Quantum Max Cut on a triangulated polyhedron with 10 vertices, with weights

On 10 qubits, hᵢⱼ = (1 − SWAPᵢⱼ)/2 projects on a singlet. Bound the top eigenvalue λ of Σ w hᵢⱼ over the 24 edges:
w = 3 on 2–3, 2–10, 3–4, 4–5, 5–9, 9–10
w = 2 on 2–4, 2–7, 2–9, 3–6, 3–7, 4–6, 4–9, 5–6, 5–8, 7–10, 8–9, 8–10
w = 1 on 1–2, 1–4, 1–9, 6–7, 6–8, 7–8

Bounds are rounded outwards (lower ones down, upper ones up). Percentages come from the printed bounds, and the share of λ that the matching achieves is rounded down.

Any state's score bounds λ from below. A maximum cut, {1,3,5,8,10} | {2,4,6,7,9}, misses 2–4, 2–7, 2–9, 4–6, 4–9, 5–8, 6–7, 8–10, and scores 33/2 as a product state. Singlets on the matching 2–10, 3–4, 5–9, 6–7 leave 1/4 on the other edges, and score 10 + 38/4 = 19.5.

From above, a star of d edges has Σh ≤ (d+1)/2, so the positive parts of 2⟨h⟩ − 1 form a fractional matching. Its dual, yᵢ + yⱼ ≥ w with y = 3/2 on {2,3,4,5,9,10} and 1/2 on {6,7,8} (0 elsewhere), gives λ ≤ (48 + 10.5)/2 = 29.25.

Squares of Hermitian operators are nonnegative, and expand by h² = h and {hᵢⱼ, hᵢₖ} = (hᵢⱼ + hᵢₖ − hⱼₖ)/2. Images are under the 6 symmetries generated by (2 4)(5 10)(6 7) and (2 9)(3 5)(7 8).
  (2 − (h₂,₃ + h₃,₄ + h₃,₆ + h₃,₇))² = 4 − 1.5(h₂,₃ + h₃,₄ + h₃,₆ + h₃,₇) − 0.5(h₂,₄ + h₂,₆ + h₂,₇ + h₄,₆ + h₄,₇ + h₆,₇), weight 12, 3 images
  (3 − 2(h₁,₂ + h₁,₄ + h₂,₄))² = 9 − 6(h₁,₂ + h₁,₄ + h₂,₄), weight 1, 3 images
  (3 − 2(h₂,₃ + h₂,₄ + h₃,₄))² = 9 − 6(h₂,₃ + h₂,₄ + h₃,₄), weight 2, 3 images
  (3 − 2(h₂,₃ + h₂,₇ + h₃,₇))² = 9 − 6(h₂,₃ + h₂,₇ + h₃,₇), weight 1, 6 images
  (3 − 2(h₆,₇ + h₆,₈ + h₇,₈))² = 9 − 6(h₆,₇ + h₆,₈ + h₇,₈), weight 1
The weighted sum is ≥ 0, with constant 3×12×4 + 3×9 + 3×2×9 + 6×9 + 9 = 288. Dropping non-edges, each coefficient of −h should reach 12w:
  1–2, 1–4, 1–9: 2×6 = 12
  2–3, 2–10, 3–4, 4–5, 5–9, 9–10: 12×1.5 + 2×6 + 6 = 36
  2–4, 2–9, 4–9: 12×0.5 + 6 + 2×6 = 24
  2–7, 4–6, 8–9: 2×12×0.5 + 2×6 = 24
  3–6, 3–7, 5–6, 5–8, 7–10, 8–10: 12×1.5 + 6 = 24
  6–7, 6–8, 7–8: 12×0.5 + 6 = 12
So λ ≤ 288/12 = 24.

Diagonalization certifies 22.03629 ≤ λ ≤ 22.03630. Measured from the lower end, the stars are 33% off and these squares 8.9%. At level k of a hierarchy, a semidefinite program finds the best sum of squares of degree-k polynomials in Paulis or swaps:
  Pauli level 1 (12 moments): λ ≤ 28.0188, 27% off
  swap level 1 (132 moments): λ ≤ 22.6038, 2.6% off
  Pauli level 2 (132 moments, 0.1 s): λ ≤ 22.4218, 1.7% off
  swap level 1 plus products of two edges (720 moments, 2 s): λ ≤ 22.03630, <0.001% off

Uncertified ⟨h⟩ at swap level 1 (in brackets, one of several top eigenstates, symmetrized), for one edge of each symmetry class: 0.46 (0.54) on 1–2, 0.58 (0.59) on 2–3, 0.27 (0.19) on 2–4, 0.40 (0.31) on 2–7, 0.46 (0.47) on 3–6, 0.45 (0.39) on 6–7. The relaxation puts 12.222 on the 36 pairs within {2…10}, where a total spin ≥ 1/2 allows (9 − 1)(9 + 3)/8 = 12. That constraint alone gives 22.5274, closing 13% of the gap.

Total spin 5 scores 0. For each lower total spin S, the top eigenvalue, and its bound from swap level 1 with ⟨hS²⟩ = S(S+1)⟨h⟩ imposed:
  S = 4, irrep [9,1], dimension 10 − 1 = 9: x/2 ≈ 8.272, where x³ − 34x² + 358x − 1145 = 0; bound 8.612
  S = 3, irrep [8,2], dimension 45 − 10 = 35: 15.208; bound 15.442
  S = 2, irrep [7,3], dimension 120 − 45 = 75: 19.413; bound 19.871
  S = 1, irrep [6,4], dimension 210 − 120 = 90: 21.352; bound 22.039
  S = 0, irrep [5,5], dimension 252 − 210 = 42: 22.036; bound 22.528
Only S = 0 and 1 have bounds reaching λ.

By the printed squares alone, the matching achieves 19.5/24 ≥ 81.2% of λ.